Dicke model of 20 + 10 qubits with a diamagnetic term

Qubits with Pauli matrices X, Y, Z form groups of N = 20 and 10, and Σₛ sums over group s. They couple to an untruncated mode through q = a + a† and yₛ = ΣₛXᵢ/√Nₛ. In units of a's quantum,
H = a†a + 0.25Σ₁Zᵢ + 0.75Σ₂Zᵢ + 0.1q² + 0.3qy₁ + 0.4qy₂.
Enclose the ground energy E over all spin sectors, and ⟨q²⟩.

Bounds and percentage ranges are rounded outwards (lower ends down, upper ends up), and product states' energies are rounded up. Gaps and percentage errors come from the printed numbers.

With |A|² = A†A, a†a = |a − a†|²/4 + q²/4 − 1/2, so the commuting coordinates x = (q, y₁, y₂) have the potential xᵀKx/4, with K = [1.4, 0.6, 0.8; 0.6, 0, 0; 0.8, 0, 0]. The qubits' splittings are Δ = 0.5, 1.5. If each group were an oscillator (Holstein–Primakoff), the squared frequencies would be the eigenvalues of diag(1, 0.5, 1.5)(K + diag(0, 0.5, 1.5)), so z³ − 3.9z² + 2.9225z − 0.1425 = 0 and z ≈ 0.0524, 0.934, 2.91. The unrounded roots estimate E as (Σ√z − 3)/2 − 12.5 ≈ −12.5489. A product state with ⟨X⟩ = 0, 0, and each mode in its best Gaussian state, gives E ≤ −12.4083. Ritz's method on 5456 permutation-symmetric states about it gives E ≤ −12.5440, a gain of C ≈ 0.136.

From below, subtract |A|²/4 for one operator A on each mode and each qubit, as if the ground state were a Gaussian in x.
For a: A = (a − a†) + 1.07q + 0.43y₁ + 0.32y₂. Its commutator leaves (1.07 − 1)/2 = 0.035.
For a qubit of group 1: A = −icY + 0.72(X − y₁/√20) + (0.3q + 0.56y₁ − 0.05y₂)/√20. Its own X has the weight 0.72 + (0.56 − 0.72)/20 = 0.712, so c = 0.5/0.712 ≈ 0.70225 makes the commutator supply 0.25Z. In the sum over the group, Σ(X − y/√N)² = N − y² and its cross terms cancel, so the group costs 20(c² + 0.72²)/4 ≤ 5.0578.
For a qubit of group 2: A = −icY + 1.24(X − y₂/√10) + (0.39q − 0.09y₁ + 1.19y₂)/√10. Its own X has the weight 1.24 + (1.19 − 1.24)/10 = 1.235, so c = 1.5/1.235 ≈ 1.21457, and the cost is 10(c² + 1.24²)/4 ≤ 7.532.
Let W's rows be the linear forms in x that end each A. What is left of K is
K + diag(0, 0.72², 1.24²) − WᵀW = [0.013, 0.007, 0.0085; 0.007, 0.0118, −0.0025; 0.0085, −0.0025, 0.0166].
That is positive semidefinite, with the nonzero pivots 0.013, 0.0080, 0.0048, so E ≥ 0.035 − 5.0578 − 7.532 = −12.5548.

With more digits, and with parts of W left out:
restriction | lower bound | gap/C | time
no x in the mode's A (adiabatic) | −13.001 | 3.4 | 10 ms
W diagonal | −13.368 | 6.1 | 10 ms
no q in the qubits' A | −12.640 | 0.71 | 10 ms
no y in the mode's A | −12.735 | 1.4 | 10 ms
no restriction | −12.5455 | 0.011 | 10 ms
The oscillator estimate is too low by 2.5% to 3.7% of C.

Re-optimized squares give H + 0.05q² ≥ −12.4823 and H − 0.01q² ≥ −12.56. Subtracting E ≤ −12.544 and dividing shows 1.234 ≤ ⟨q²⟩ ≤ 1.6 in the ground state, where a's vacuum has 1.

With one thing changed, and C taken afresh in each row:
change | product state's ⟨X⟩ | its energy | oscillator estimate | E | gap/C
mode–qubit couplings × 0.25 | 0, 0 | −12.4083920 | −12.4144571 | [−12.4144553, −12.4144542] | 1.8e-4
× 0.5 | 0, 0 | −12.408392 | −12.433874 | [−12.433831, −12.433816] | 5.9e-4
× 0.75 | 0, 0 | −12.40839 | −12.47173 | [−12.47138, −12.47125] | 0.0021
× 1.5 | 0.879, 0.757 | −14.531 | unstable | [−14.707, −14.594] | 1.8
× 2 | 0.967, 0.922 | −21.427 | unstable | [−21.543, −21.451] | 3.8
each N × 4 | 0, 0 | −49.90839 | −50.04891 | [−50.04799, −50.04750] | 0.0035
each N × 20 | 0, 0 | −249.90839 | −250.04891 | [−250.04873, −250.04861] | 8.6e-4